³⁰Si in Elliott's model with spin–orbit coupling: Casimir bounds

³⁰Si is modelled as six protons and eight neutrons in the sd shell, a finite basis of six oscillator orbitals, outside ¹⁶O. In MeV,
H = −0.02 Q·Q − 2 Σl·s,
where Q = Σ √(16π/5) r²Y₂ is Elliott's quadrupole operator within the shell (oscillator length 1), and Σl·s is the spin–orbit coupling. Bound the ground-state energy E.

Bounds are rounded outwards (lower ones down, upper ones up). Gaps come from the printed numbers.

E is at least the sum of the terms' separate minima, which group theory bounds. Q·Q = 4C − 3L(L + 1) ≤ 4C, with the SU(3) Casimir C = λ² + μ² + λμ + 3λ + 3μ. The orbital symmetry is a Young diagram of 14 boxes, with at most four columns (for the four spin–isospin states), the first two holding at least 8. Its greatest C comes from giving its rows to orbitals (n_z, n_x, n_y) in an extreme order, with λ = Σ(n_z − n_x) and μ = Σ(n_x − n_y). For [4 4 4 2],
4·(2,0,0) + 4·(1,1,0) + 4·(0,2,0) + 2·(1,0,1) = (14, 12, 2), so (λ, μ) = (2, 10) and C = 160.
Another order gives 4·(2,0,0) + 4·(1,1,0) + 4·(1,0,1) + 2·(0,2,0) = (16, 8, 4), so (λ, μ) = (8, 4) and C = 148.
The best eight of the 16 diagrams are:
diagram | quanta | (λ, μ) | C | −0.08 C
[4 4 4 2] | (14, 12, 2) | (2, 10) | 160 | −12.8
[4 4 4 1 1] | 4·(2,0,0) + 4·(1,1,0) + 4·(0,2,0) + (1,0,1) + (0,1,1) = (13, 13, 2) | (0, 11) | 154 | −12.32
[4 4 3 3] | 4·(2,0,0) + 4·(1,1,0) + 3·(1,0,1) + 3·(0,2,0) = (15, 10, 3) | (5, 7) | 145 | −11.6
[4 4 3 2 1] | 4·(2,0,0) + 4·(1,1,0) + 3·(0,2,0) + 2·(1,0,1) + (0,1,1) = (14, 11, 3) | (3, 8) | 130 | −10.4
[4 4 2 2 2] | 4·(2,0,0) + 4·(1,1,0) + 2·(1,0,1) + 2·(0,2,0) + 2·(0,1,1) = (14, 10, 4) | (4, 6) | 106 | −8.48
[4 3 3 3 1] | 4·(2,0,0) + 3·(1,1,0) + 3·(1,0,1) + 3·(0,2,0) + (0,1,1) = (14, 10, 4) | (4, 6) | 106 | −8.48
[4 4 3 1 1 1] | 4·(2,0,0) + 4·(1,1,0) + 3·(1,0,1) + (0,2,0) + (0,1,1) + (0,0,2) = (15, 7, 6) | (8, 1) | 100 | −8
[4 3 3 2 2] | 4·(2,0,0) + 3·(1,1,0) + 3·(0,2,0) + 2·(1,0,1) + 2·(0,1,1) = (13, 11, 4) | (2, 7) | 94 | −7.52

Next, l·s is 1 in d5/2, 0 in s1/2 and −3/2 in d3/2. Filling in that order with protons and with neutrons, Σl·s ≤ [6·1] + [6·1 + 2·0] = 12. Together, E ≥ −12.8 − 2·12 = −36.8 MeV.

The density-matrix conditions DQG (⟨O†O⟩ ≥ 0 for O quadratic in the nucleon operators) and T1, T2 (⟨O†O + OO†⟩ ≥ 0 for cubic O), averaged over isospin with ⟨T²⟩ ≥ 2, treat the terms together. The caps Q·Q ≤ 640 and Σl·s ≤ 12 can be added to them. Gaps to the best upper bound are shares of the quadrupole energy's cap, 12.8 MeV, and the relaxations' means are uncertified.
method | bound | gap | ⟨Q·Q⟩ | ⟨Σl·s⟩ | time
separate minima | ≥ −36.80 | 78% | – | – | –
DQG | ≥ −27.11 | 2.6% | 247.31 | 11.08 | 90 ms
DQG, caps | ≥ −27.11 | 2.6% | 247.31 | 11.08 | 0.1 s
DQG, T1, T2 | ≥ −26.88 | 0.78% | 192.60 | 11.51 | 1 s
DQG, T1, T2, caps | ≥ −26.88 | 0.78% | 192.60 | 11.51 | 0.8 s
Hartree–Fock | ≤ −26.27 | – | 113.60 | 12.00 | 0.1 s
diagonalization | ≤ −26.78 | – | 174.85 | 11.64 | 5 s

With T1 and T2, the caps add nothing to these digits. In the best trial state, the terms fall short of their caps by 0.02·(640 − 174.85) ≈ 9.30 MeV (Q·Q) and 2·(12 − 11.64) ≈ 0.72 MeV (Σl·s). In all, −26.88 ≤ E ≤ −26.78 MeV, with the lower bound from the row for DQG, T1 and T2, whose own certificate isn't printed.